A particle in a wavy disc with the harmonics 2 and 6

A hard wall follows (0.8ρ cos t, ρ sin t), with ρ = 1 + 0.2 cos 2t + 0.02 cos 6t. Bound the lowest eigenvalue λ of the continuum −∇² inside.

Bounds, including those on the sums u and v, are rounded outwards (lower ones down, upper ones up). Percentages come from the printed bounds.

The area is 0.81616π, so Faber–Krahn gives λ ≥ 7.085. In polar coordinates, these two sums solve −∇²ψ = k²ψ exactly, for k = 2.67 and 2.72:

u = J₀(2.67r) + 0.26 J₂(2.67r) cos 2θ − 0.57 J₄(2.67r) cos 4θ + 11 J₆(2.67r) cos 6θ − 210 J₈(2.67r) cos 8θ + 3800 J₁₀(2.67r) cos 10θ
v = J₀(2.72r) + 0.29 J₂(2.72r) cos 2θ − 0.65 J₄(2.72r) cos 4θ + 10 J₆(2.72r) cos 6θ − 180 J₈(2.72r) cos 8θ + 3000 J₁₀(2.72r) cos 10θ

Along the part of the wall that symmetry doesn't repeat, with each term rounded to four decimals and left out if that gives zero:

t | r, θ | u on the wall | v on the wall
0° | 0.976, 0.0° | −0.0996 + 0.1195 − 0.0482 + 0.0584 − 0.0358 + 0.0126 = 0.0069 | −0.1221 + 0.1349 − 0.0585 + 0.0588 − 0.0353 + 0.0119 = −0.0103
7.5° | 0.970, 9.3° | −0.0926 + 0.1128 − 0.0376 + 0.0316 − 0.0090 − 0.0007 = 0.0045 | −0.1153 + 0.1273 − 0.0456 + 0.0318 − 0.0089 − 0.0007 = −0.0114
15° | 0.956, 18.5° | −0.0743 + 0.0941 − 0.0124 − 0.0188 + 0.0260 − 0.0103 = 0.0043 | −0.0971 + 0.1063 − 0.0150 − 0.0189 + 0.0256 − 0.0097 = −0.0088
22.5° | 0.938, 27.4° | −0.0509 + 0.0670 + 0.0141 − 0.0452 + 0.0206 + 0.0006 = 0.0062 | −0.0739 + 0.0758 + 0.0171 − 0.0456 + 0.0203 + 0.0005 = −0.0058
30° | 0.923, 35.8° | −0.0302 + 0.0361 + 0.0321 − 0.0351 − 0.0066 + 0.0073 = 0.0036 | −0.0533 + 0.0409 + 0.0389 − 0.0354 − 0.0066 + 0.0069 = −0.0086
37.5° | 0.913, 43.8° | −0.0163 + 0.0047 + 0.0384 − 0.0050 − 0.0211 + 0.0014 = 0.0021 | −0.0394 + 0.0054 + 0.0467 − 0.0051 − 0.0208 + 0.0013 = −0.0119
45° | 0.906, 51.3° | −0.0067 − 0.0248 + 0.0340 + 0.0238 − 0.0128 − 0.0055 = 0.0080 | −0.0299 − 0.0281 + 0.0412 + 0.0240 − 0.0126 − 0.0052 = −0.0106
52.5° | 0.896, 58.5° | 0.0067 − 0.0506 + 0.0214 + 0.0359 + 0.0056 − 0.0039 = 0.0151 | −0.0165 − 0.0573 + 0.0260 + 0.0362 + 0.0056 − 0.0037 = −0.0097
60° | 0.878, 65.2° | 0.0324 − 0.0711 + 0.0054 + 0.0277 + 0.0151 + 0.0017 = 0.0112 | 0.0092 − 0.0806 + 0.0065 + 0.0279 + 0.0149 + 0.0016 = −0.0205
67.5° | 0.849, 71.7° | 0.0730 − 0.0851 − 0.0087 + 0.0092 + 0.0103 + 0.0033 = 0.0020 | 0.0499 − 0.0967 − 0.0105 + 0.0093 + 0.0102 + 0.0031 = −0.0347
75° | 0.817, 77.9° | 0.1211 − 0.0928 − 0.0175 − 0.0065 + 0.0011 + 0.0011 = 0.0065 | 0.0984 − 0.1056 − 0.0213 − 0.0065 + 0.0011 + 0.0011 = −0.0328
82.5° | 0.790, 84.0° | 0.1610 − 0.0958 − 0.0214 − 0.0145 − 0.0047 − 0.0008 = 0.0238 | 0.1386 − 0.1092 − 0.0261 − 0.0146 − 0.0047 − 0.0008 = −0.0168
90° | 0.780, 90.0° | 0.1765 − 0.0964 − 0.0224 − 0.0167 − 0.0064 − 0.0014 = 0.0332 | 0.1544 − 0.1100 − 0.0273 − 0.0168 − 0.0063 − 0.0013 = −0.0073

A fine grid with a bound on the second derivative proves u ≥ 0.0013 and v ≤ −0.0055 on the whole wall. As v(0) = 1, a nodal domain of v lies inside, so λ ≤ 2.72² = 7.3984. If u were negative somewhere inside, that nodal domain would have the level 2.67², and so by Faber–Krahn an area of at least 0.8112π. For r ≤ 0.1, |Jₘ(x)| ≤ (x/2)ᵐ/m! gives u ≥ J₀(0.267) − 0.003 > 0. The remaining area 0.80616π is too small. So u is positive, and by Barta λ ≥ 2.67² = 7.1289. Linear programs for the coefficients, which must leave a margin for the gaps in the grid, give:

highest order | lower | upper | gap/upper | time
0 | 6.07 | 9.51 | 36% | 0.3 s
2 | 6.84 | 7.77 | 12% | 0.4 s
4 | 6.85 | 7.63 | 10% | 0.4 s
8 | 7.10 | 7.36 | 3.5% | 0.4 s
14 | 7.193 | 7.269 | 1.0% | 0.6 s
22 | 7.219 | 7.242 | 0.32% | 1.0 s
34 | 7.2261 | 7.2356 | 0.13% | 1.5 s

The best lower bound, 7.2261, beats Faber–Krahn by 2.0%.